Ground-state bootstrap of a ring of double wells with one diagonal

On the whole of ℝ⁴, with ħ = 1, H = ½(p_x² + p_y² + p_z² + p_w²) + V and
  V = −(x² + y² + z² + w²) + (x⁴ + y⁴ + z⁴ + w⁴) + (xw + xy + xz + yz + zw).
Bound the ground energy E₀ on both sides.

Bounds, including derived ones, are rounded outwards (lower ones down, upper ones up). Widths and growth factors come from the printed numbers.

Expanded, V = x⁴ + y⁴ + z⁴ + w⁴ − x² + xy + xz + xw − y² + yz − z² + zw − w². The ground state is invariant under (x, y, z, w) → (−x, −y, −z, −w), (y, w) → (w, y) and (x, z) → (z, x). The partial derivatives of V are
  V_x = 4x³ − 2x + y + z + w
  V_y = 4y³ + x − 2y + z
  V_z = 4z³ + x + y − 2z + w
  V_w = 4w³ + x + z − 2w
Stationarity, ⟨[H, O]⟩ = 0, gives
  O = xp_x: ⟨p_x²⟩ = 4⟨x⁴⟩ − 2⟨x²⟩ + ⟨xy⟩ + ⟨xz⟩ + ⟨xw⟩
  O = yp_y: ⟨p_y²⟩ = 4⟨y⁴⟩ + ⟨xy⟩ − 2⟨y²⟩ + ⟨yz⟩
  O = xp_y − yp_x: −4⟨x³y⟩ + 4⟨xy³⟩ + ⟨x²⟩ + ⟨xz⟩ − ⟨y²⟩ − ⟨yz⟩ − ⟨yw⟩ = 0
  O = xp_w − wp_x: −4⟨x³w⟩ + 4⟨xw³⟩ + ⟨x²⟩ + ⟨xz⟩ − ⟨yw⟩ − ⟨zw⟩ − ⟨w²⟩ = 0
  O = yp_z − zp_y: −4⟨y³z⟩ + 4⟨yz³⟩ + ⟨xy⟩ − ⟨xz⟩ + ⟨y²⟩ + ⟨yw⟩ − ⟨z²⟩ = 0
  O = zp_w − wp_z: −4⟨z³w⟩ + 4⟨zw³⟩ + ⟨xz⟩ − ⟨xw⟩ − ⟨yw⟩ + ⟨z²⟩ − ⟨w²⟩ = 0
So E₀ = ⟨ε⟩, with ε = 3x⁴ + 3y⁴ + 3z⁴ + 3w⁴ − 2x² + 2xy + 2xz + 2xw − 2y² + 2yz − 2z² + 2zw − 2w².

Every state has ⟨O†O⟩ ≥ 0, and the ground state also has ⟨O†[H, O]⟩ ≥ 0, as O cannot lower its energy. For O = ∂_x + W, with a polynomial W, these are ⟨P⟩ ≥ 0 and ⟨N⟩ ≥ 0, where
  P = xV_x + W² − W_x, N = ½V_xx − 2WV_x + 0.5|∇W|², and likewise in the other variables.

From below:
  O = ∂_x + x + 0.4y + 0.3z + 0.4w: P₁ = 4x⁴ − x² + 1.8xy + 1.6xz + 1.8xw + 0.16y² + 0.24yz + 0.32yw + 0.09z² + 0.24zw + 0.16w² − 1
  O = ∂_y + 0.4x + 1.1y + 0.4z − 0.2w: P₂ = 4y⁴ + 0.16x² + 1.88xy + 0.32xz − 0.16xw − 0.79y² + 1.88yz − 0.44yw + 0.16z² − 0.16zw + 0.04w² − 1.1
  O = ∂_z + 0.3x + 0.4y + z + 0.4w: P₃ = 4z⁴ + 0.09x² + 0.24xy + 1.6xz + 0.24xw + 0.16y² + 1.8yz + 0.32yw − z² + 1.8zw + 0.16w² − 1
  O = ∂_w + 0.4x − 0.2y + 0.4z + 1.1w: P₄ = 4w⁴ + 0.16x² − 0.16xy + 0.32xz + 1.88xw + 0.04y² − 0.16yz − 0.44yw + 0.16z² + 1.88zw − 0.79w² − 1.1
  ε − 0.5P₁ − 0.5P₂ − 0.5P₃ − 0.5P₄ = x⁴ + y⁴ + z⁴ + w⁴ − 1.705x² + 0.12xy + 0.08xz + 0.12xw − 1.785y² + 0.12yz + 0.12yw − 1.705z² + 0.12zw − 1.785w² + 2.1
This is −1.3 plus a sum of squares, whose exact Gram matrix has size 11.
Hence E₀ ≥ −1.3.

From above:
  O = ∂_x + 2.6x + 0.2y + 0.2z + 0.2w: N₅ = −20.8x⁴ − 1.6x³y − 1.6x³z − 1.6x³w + 16.4x² − 4.4xy − 4.4xz − 4.4xw − 0.4y² − 0.8yz − 0.8yw − 0.4z² − 0.8zw − 0.4w² + 2.44
  O = ∂_y + 0.2x + 2.6y + 0.2z: N₆ = −1.6xy³ − 20.8y⁴ − 1.6y³z − 0.4x² − 4.4xy − 0.8xz + 16.4y² − 4.4yz − 0.4z² + 2.42
  O = ∂_z + 0.2x + 0.2y + 2.6z + 0.2w: N₇ = −1.6xz³ − 1.6yz³ − 20.8z⁴ − 1.6z³w − 0.4x² − 0.8xy − 4.4xz − 0.8xw − 0.4y² − 4.4yz − 0.8yw + 16.4z² − 4.4zw − 0.4w² + 2.44
  O = ∂_w + 0.2x + 0.2z + 2.6w: N₈ = −1.6xw³ − 1.6zw³ − 20.8w⁴ − 0.4x² − 0.8xz − 4.4xw − 0.4z² − 4.4zw + 16.4w² + 2.42
  −ε − 0.17N₅ − 0.17N₆ − 0.17N₇ − 0.17N₈ = 0.536x⁴ + 0.272x³y + 0.272x³z + 0.272x³w + 0.272xy³ + 0.272xz³ + 0.272xw³ + 0.536y⁴ + 0.272y³z + 0.272yz³ + 0.536z⁴ + 0.272z³w + 0.272zw³ + 0.536w⁴ − 0.584x² − 0.368xy − 0.232xz − 0.368xw − 0.652y² − 0.368yz + 0.272yw − 0.584z² − 0.368zw − 0.652w² − 1.6524
This is −2.7 plus a sum of squares, whose exact Gram matrix has size 11.
Hence E₀ ≤ 2.7.

Give weight 1 to x, y, z and w and weight 2 to each momentum. Both conditions, for all O up to a total weight, and stationarity, for products of two such O, form a semidefinite program in the moments. Its least and greatest ⟨H⟩ bound E₀, and its duals are checked exactly. The width between the bounds is relative to the zero-point energy, E₀ − min V ≈ 4.20.

constraints | free moments | lower | upper | width | seconds
⟨V⟩ with position moments only | 19 | −3.1023 | none | — | 0.07
weight 2, without ⟨O†[H, O]⟩ ≥ 0 | 18 | −1.10 | none | — | 0.09
weight 2 (19 operators) | 18 | −1.10 | 2.54 | 0.87 | 0.1
weight 3 (55 operators) | 56 | 1.040 | 1.61 | 0.14 | 0.6
weight 4 (140 operators) | 138 | 1.10046 | 1.179 | 0.019 | 5
weight 5 (316 operators) | 322 | 1.101348 | 1.10189 | 1.3×10⁻⁴ | 110

Trial states give E₀ ≤ 1.36 (Hartree product) and E₀ ≤ 1.101395 (15 oscillator states a variable). The bootstrap's upper bound passes the first at weight 4.

With constraints left out at weight 3, each bound's distance from the opposite end of the best interval, [1.101348, 1.101395], grows by the factor in brackets:

restriction | lower | upper
no O above weight 2 mixes variables | 1.00 (×1.7) | 1.63 (×1.0)
no O above weight 2 mixes three variables | 1.038 (×1.0) | 1.61 (×1.0)
⟨O†O⟩ only without momenta | −2.38 (×57) | 2.36 (×2.5)
⟨O†O⟩ only to weight 2 | −1.10 (×36) | 2.54 (×2.8)
no O of weight 3 acts on x or z | 0.03 (×17) | 1.80 (×1.4)

The same constraints bound other means. The further columns are uncertified.

mean of | certified at weight 3 | a loose optimum at weight 2, without ⟨O†[H, O]⟩ ≥ 0 | Hartree product state
x² | [0.37, 0.59] | 0.88 | 0.38
y² | [0.36, 0.62] | 0.92 | 0.38
xy | [−0.32, −0.04] | −0.49 | 0 within 10⁻⁴
yw | [−0.04, 0.35] | 0.53 | 0 within 10⁻⁴
x⁴ | [0.41, 0.68] | 0.77 | 0.37
p_x² | [0.72, 1.06] | 0.51 | 0.71

The covariance of x and y is in [−0.32, −0.04], so they are anticorrelated. O = −0.95x + y − 0.95z + w + 0.12x³ − 0.1x²y − 0.04x²z − 0.1x²w − 0.04xz² − 0.1yz² + 0.12z³ − 0.1z²w has zero mean, ⟨O[H, O]⟩ ≤ 1.5767 and ⟨O²⟩ ≥ 1.2068, so E₁ − E₀ ≤ 1.307 (diagonalization gives 0.641). The variance of y is at least 0.36, so the dipole sum rule makes its polarizability at least 4 × 0.36² ≥ 0.518.